Contact forces on a line: energy bounds for ABCD with masses 2 : 1 : 1 : 3

Particles on a continuous line, at zero total momentum, have H = Σpᵢ²/2mᵢ − Σgᵢⱼ δ(xᵢ − xⱼ), with ħ = 1, masses m_A = 2, m_B = 1, m_C = 1 and m_D = 3, and couplings g_AB = 4, g_AC = −1, g_AD = 2, g_BC = 0, g_BD = 1 and g_CD = 2. Bound the bottom E of the spectrum of ABCD, and test its stability.

Bounds given as decimals are rounded outwards (lower ones down, upper ones up), and decimal values of ε down. Percentages come from the printed numbers.

Pairs. If the kinetic energy is shared out as Σaᵢⱼpᵢⱼ², with pᵢⱼ conjugate to xᵢ − xⱼ, each attractive pair contributes at least −g²/4a. With μ the reduced mass, the naive a = 1/(6μ) drops the pairs' overall motion, and Hall and Post's a = (mᵢ + mⱼ)/(2μΣm) does not. Their optimized version also mixes spectators' momenta into each pᵢⱼ (particles are numbered alphabetically). Percentages are gaps to the best upper bound, relative to its size.
The attractive pairs AB, AD, BD and CD get a = (1/4, 5/36, 2/9, 2/9) and E ≥ −16 − 36/5 − 9/8 − 9/2 = −1153/40 (178%), or a = (9/28, 25/84, 8/21, 8/21) and E ≥ −112/9 − 84/25 − 21/32 − 21/8 ≥ −19.09 (84%). With p₁₂ = (p₁ − p₂)/2 + (11/56)p₃ + (5/24)p₄, p₁₄ = (p₁ − p₄)/2 + (27/152)p₂ − (7/38)p₃, p₂₄ = (p₂ − p₄)/2 − (4/111)p₁ − (61/222)p₃ and p₃₄ = (p₃ − p₄)/2 − (21/50)p₁ − (5/12)p₂, the shares can be a = (0.6643, 0.3165, 0.1836, 0.6247), rounded down, and E ≥ −12.15 (17%).

Orderings. Cut space into the orderings of the particles, and split each contact's g into shares y and y′ for the two orderings that meet there. In one ordering, give the particles numbers u that step up by y from left to right. Completing the squares |∂ᵢΨ + 2mᵢuᵢΨ|², with Σmu shifted to 0, absorbs those shares and leaves the energy ε = −2[Σmu² − (Σmu)²/Σm], so E ≥ min ε. One choice is y = g/2. Another is Barta's, 2mᵢuᵢ = −∂ᵢ ln ψ for ψ = exp(−Σκᵢⱼ|xᵢ − xⱼ|) with κ = μg, and then ε is ψ's local energy. Mirror images are counted together.
Here κ = 8/3 (AB), −2/3 (AC), 12/5 (AD), 0 (BC), 3/4 (BD) and 3/2 (CD).
ordering | ε for y = g/2 | 2mu from ψ | its ε
ABCD | −152/7 | −22/5, 23/12, −13/6, 93/20 | −12.63
ABDC | −152/7 | −22/5, 23/12, 33/20, 5/6 | −673/90
ACBD | −5/7 | −22/5, −13/6, 23/12, 93/20 | −12.63
ACDB | −20/7 | −22/5, −13/6, 63/20, 41/12 | −1321/90
ADBC | −33/7 | −22/5, 3/20, 41/12, 5/6 | −397/36
ADCB | −8 | −22/5, 3/20, 5/6, 41/12 | −397/36
BACD | −68/7 | −41/12, 14/15, −13/6, 93/20 | −12.01
BADC | −136/7 | −41/12, 14/15, 33/20, 5/6 | −617/90
BCAD | −17/7 | −41/12, −5/6, −2/5, 93/20 | −9.83
BDAC | −27/7 | −41/12, −63/20, 86/15, 5/6 | −289/18
CABD | −122/7 | −5/6, −86/15, 23/12, 93/20 | −14.01
CBAD | −152/7 | −5/6, −41/12, −2/5, 93/20 | −9.83
Halving is limited by ABCD, where u = (0, 2, 2, 3) and E ≥ −2[35 − 13²/7] = −152/7 (109%). Barta's choice is limited by BDAC, and gives E ≥ −289/18 (55%).

Best shares. Maximizing min ε, with y + y′ ≥ g at each contact, is a convex problem, whose solution is rounded here. The last column compares its multipliers with the orderings' probabilities in the best one-term trial state, each rounded so that they add up to 1.
ordering | y | ε | probability
ABCD | 2.04, −1.88, 1.55 | −10.57 | 0.050 / 0.037
ABDC | 2.08, −0.36, 0.45 | −10.53 | 0.121 / 0.151
ACBD | −0.09, 1.88, −0.09 | −10.56 | 0.018 / 0.020
ACDB | −0.21, 1.46, 1.09 | −10.54 | 0.027 / 0.026
ADBC | 1.31, 1.36, −1.05 | −10.50 | 0.121 / 0.113
ADCB | 1.11, 0.54, 1.05 | −10.57 | 0.034 / 0.036
BACD | 1.96, −1.27, 1.66 | −10.61 | 0.064 / 0.051
BADC | 1.92, 0.54, 0.34 | −10.58 | 0.162 / 0.208
BCAD | 1.43, 0.27, 0.89 | −10.54 | 0.031 / 0.038
BDAC | 1.18, 1.46, −0.79 | −10.55 | 0.137 / 0.112
CABD | −0.91, 2.09, −0.18 | −10.51 | 0.105 / 0.087
CBAD | −1.43, 1.91, 0.69 | −10.59 | 0.130 / 0.121
So E ≥ −10.61, and with six decimals in y, E ≥ −10.55 (1.6%, 0.1 s).

Upper bounds. The state exp(−Σ c × gap between neighbours) is continuous if each rate c depends only on the two groups that the gap separates, and an ordering then has weight Π1/c, as does its mirror image.
Barta's ψ has c = 22/5 (A|BCD), 41/12 (B|ACD), 5/6 (C|ABD), 93/20 (D|ABC), 149/60 (AB|CD), 197/30 (AC|BD) and 17/4 (AD|BC), and the weighted mean of its unrounded ε gives E ≤ −9.99. Rates (4.8, 3.5, 1.1, 4.5, 3.3, 6.1, 4.4) give −10.27, and a sum of six such terms gives −10.38 (6.2 s).

Result. The same method bounds the fragments, whose energies are the break-up thresholds. For the whole cluster, −10.55 ≤ E ≤ −10.38. The thresholds obey E(ABD) ≥ −9.77, E(CD) + E(AB) ≥ −6.84, E(ABC) ≥ −5.34 and E(ACD) ≥ −3.30, and the rest are no lower than the last, so ABCD is stable by at least 0.61.